The spectral gap from a supersymmetric partner

(a) On the line let W = x³/4 − x/4 + 1/2 and H₋ = −d²/dx² + W² − W′. Its gap Δ is the slowest relaxation rate of the diffusion dX = −2W(X)dt + √2·dB. Bound Δ.
(b) As in (a), with W = x³ − x/4 + 1/2.
(c) As in (a), with W = 3x³/2 − x/4 + 1/2.

Bounds are rounded outwards (lower ones down, upper ones up). Percentages come from the rounded numbers as printed.

(a) With Q = d/dx + W, H₋ = Q†Q annihilates the normalizable exp(−∫W). QQ† has the same spectrum without that zero, so Δ is the lowest level of H = QQ† = −d²/dx² + V, with V = W² + W′. Here V = x⁶/16 − x⁴/8 + x³/4 + 13x²/16 − x/4.

The Bakry–Émery bound Δ ≥ inf 2W′ says nothing, as 2W′ = 3x²/2 − 1/2 gets down to about −0.50.

For real w(x), integrating ‖ψ′ + wψ‖² by parts gives H = A†A + U, with A = d/dx + w and U = V + w′ − w². As A†A ≥ 0, Δ ≥ inf U, and a number lies under U if the difference can be written with no negative term.

With w = ax, U = x⁶/16 − x⁴/8 + x³/4 + (13/16 − a²)x² − x/4 + a, and inf U is largest near a = 0.816. For w = 13x/16,
  w′ = 13/16 and w² = 169x²/256
  U = x⁶/16 − x⁴/8 + x³/4 + 39x²/256 − x/4 + 13/16
  U − 29/40 = (x − 1/2)²[(x + 3/2)²[(1/16)(x − 1)² + 1/16] + (1/32)(x + 1)²] + (1/64)(x + 3/4)² + 3/5120 ≥ 0
so Δ ≥ 29/40 = 0.725.

With w = bx² + ax, U = x⁶/16 − (b² + 1/8)x⁴ + (1/4 − 2ab)x³ + (13/16 − a²)x² + (2b − 1/4)x + a, and inf U is largest near a = 0.830 and b = 0.115. For w = 7x²/48 + 5x/6,
  w′ = 7x/24 + 5/6 and w² = 49x⁴/2304 + 35x³/144 + 25x²/36
  U = x⁶/16 − 337x⁴/2304 + x³/144 + 17x²/144 + x/24 + 5/6
  U − 13/16 = (1/48)(x + 1)² + (1/16)x²(x² − 6/5)² + (43/11520)x²(x + 40/43)² + 103x²/25800 ≥ 0
so Δ ≥ 13/16 > 0.812.

No orthogonality is needed for an upper bound on the partner. Take ψ = φ = e^(−x²/2), so that ψ′/φ = −x. Averaging over the normalized φ², x is Gaussian with mean 0 and variance 1/2, so ⟨x⟩ = 0, ⟨x²⟩ = 1/2, ⟨x³⟩ = 0, ⟨x⁴⟩ = 3/4 and ⟨x⁶⟩ = 15/8. Then
  kinetic = ⟨x²⟩ = 1/2
  potential = ⟨x⁶/16 − x⁴/8 + x³/4 + 13x²/16 − x/4⟩ = 15/128 − 3/32 + 13/32 = 55/128
and Δ ≤ 1/2 + 55/128 = 119/128 < 0.930.

So 0.812 ≤ Δ ≤ 0.930, a gap of 13% of Δ itself. Numerically (uncertified) Δ ≈ 0.9123. On the same scale the lower bounds 0.725 and 0.812 miss it by 21% and 11%, and the upper by 1.9%.

(b) Here V = x⁶ − x⁴/2 + x³ + 49x²/16 − x/4.

The Bakry–Émery bound Δ ≥ inf 2W′ says nothing, as 2W′ = 6x² − 1/2 gets down to about −0.50.

With w = ax, U = x⁶ − x⁴/2 + x³ + (49/16 − a²)x² − x/4 + a, and inf U is largest near a = 1.64. For w = 13x/8,
  w′ = 13/8 and w² = 169x²/64
  U = x⁶ − x⁴/2 + x³ + 27x²/64 − x/4 + 13/8
  U − 25/16 = x⁶ − x⁴/2 + x³ + 27x²/64 − x/4 + 1/16 = (x − 1/4)²[(x + 7/8)²[(x − 5/8)² + 15/32] + (1/4)(x + 17/32)² + 709/28160] + (1323/14080)(x + 17/42)² ≥ 0
so Δ ≥ 25/16 > 1.562.

With w = kx³ + bx² + ax, U = (1 − k²)x⁶ − 2bkx⁵ − (2ak + b² + 1/2)x⁴ + (1 − 2ab)x³ + (−a² + 3k + 49/16)x² + (2b − 1/4)x + a, and inf U is largest near a = 1.75, b = 0.296 and k = 0.386. For w = x³/3 + x²/3 + 7x/4,
  w′ = x² + 2x/3 + 7/4 and w² = x⁶/9 + 2x⁵/9 + 23x⁴/18 + 7x³/6 + 49x²/16
  U = 8x⁶/9 − 2x⁵/9 − 16x⁴/9 − x³/6 + x² + 5x/12 + 7/4
  U − 17/10 = (x + 1/4)²[(x − 7/6)²[(8/9)(x + 19/24)² + 125/49896] + (361/24948)(x + 119/228)²] + (1/64)(x − 1/6)² + 79/46080 ≥ 0
so Δ ≥ 17/10 = 1.7.

Take ψ = φ = e^(−9x²/8), so that ψ′/φ = −9x/4. Averaging over the normalized φ², x is Gaussian with mean 0 and variance 2/9, so ⟨x⟩ = 0, ⟨x²⟩ = 2/9, ⟨x³⟩ = 0, ⟨x⁴⟩ = 4/27 and ⟨x⁶⟩ = 40/243. Then
  kinetic = ⟨81x²/16⟩ = 9/8
  potential = ⟨x⁶ − x⁴/2 + x³ + 49x²/16 − x/4⟩ = 40/243 − 2/27 + 49/72 = 1499/1944
and Δ ≤ 9/8 + 1499/1944 = 1843/972 < 1.897.

So 1.700 ≤ Δ ≤ 1.897, a gap of 11% of Δ itself. Numerically (uncertified) Δ ≈ 1.8616. On the same scale the lower bounds 1.562 and 1.700 miss it by 16% and 8.7%, and the upper by 1.9%.

(c) Here V = 9x⁶/4 − 3x⁴/4 + 3x³/2 + 73x²/16 − x/4.

The Bakry–Émery bound Δ ≥ inf 2W′ says nothing, as 2W′ = 9x² − 1/2 gets down to about −0.50.

With w = ax, U = 9x⁶/4 − 3x⁴/4 + 3x³/2 + (73/16 − a²)x² − x/4 + a, and inf U is largest near a = 2.02. For w = 2x,
  w′ = 2 and w² = 4x²
  U = 9x⁶/4 − 3x⁴/4 + 3x³/2 + 9x²/16 − x/4 + 2
  U − 31/16 = (x − 1/6)²[(x + 2/3)²[(9/4)(x − 1/2)² + 43/80] + (27/80)(x + 11/9)²] + (1/64)(x + 13/9)² + 1/432 ≥ 0
so Δ ≥ 31/16 > 1.937.

Take ψ = φ = e^(−11x²/8), so that ψ′/φ = −11x/4. Averaging over the normalized φ², x is Gaussian with mean 0 and variance 2/11, so ⟨x⟩ = 0, ⟨x²⟩ = 2/11, ⟨x³⟩ = 0, ⟨x⁴⟩ = 12/121 and ⟨x⁶⟩ = 120/1331. Then
  kinetic = ⟨121x²/16⟩ = 11/8
  potential = ⟨9x⁶/4 − 3x⁴/4 + 3x³/2 + 73x²/16 − x/4⟩ = 270/1331 − 9/121 + 73/88 = 10201/10648
and Δ ≤ 11/8 + 10201/10648 = 12421/5324 < 2.334.

So 1.937 ≤ Δ ≤ 2.334, a gap of 17% of Δ itself. Numerically (uncertified) Δ ≈ 2.2928. On the same scale the lower bound misses it by 16%, and the upper by 1.8%.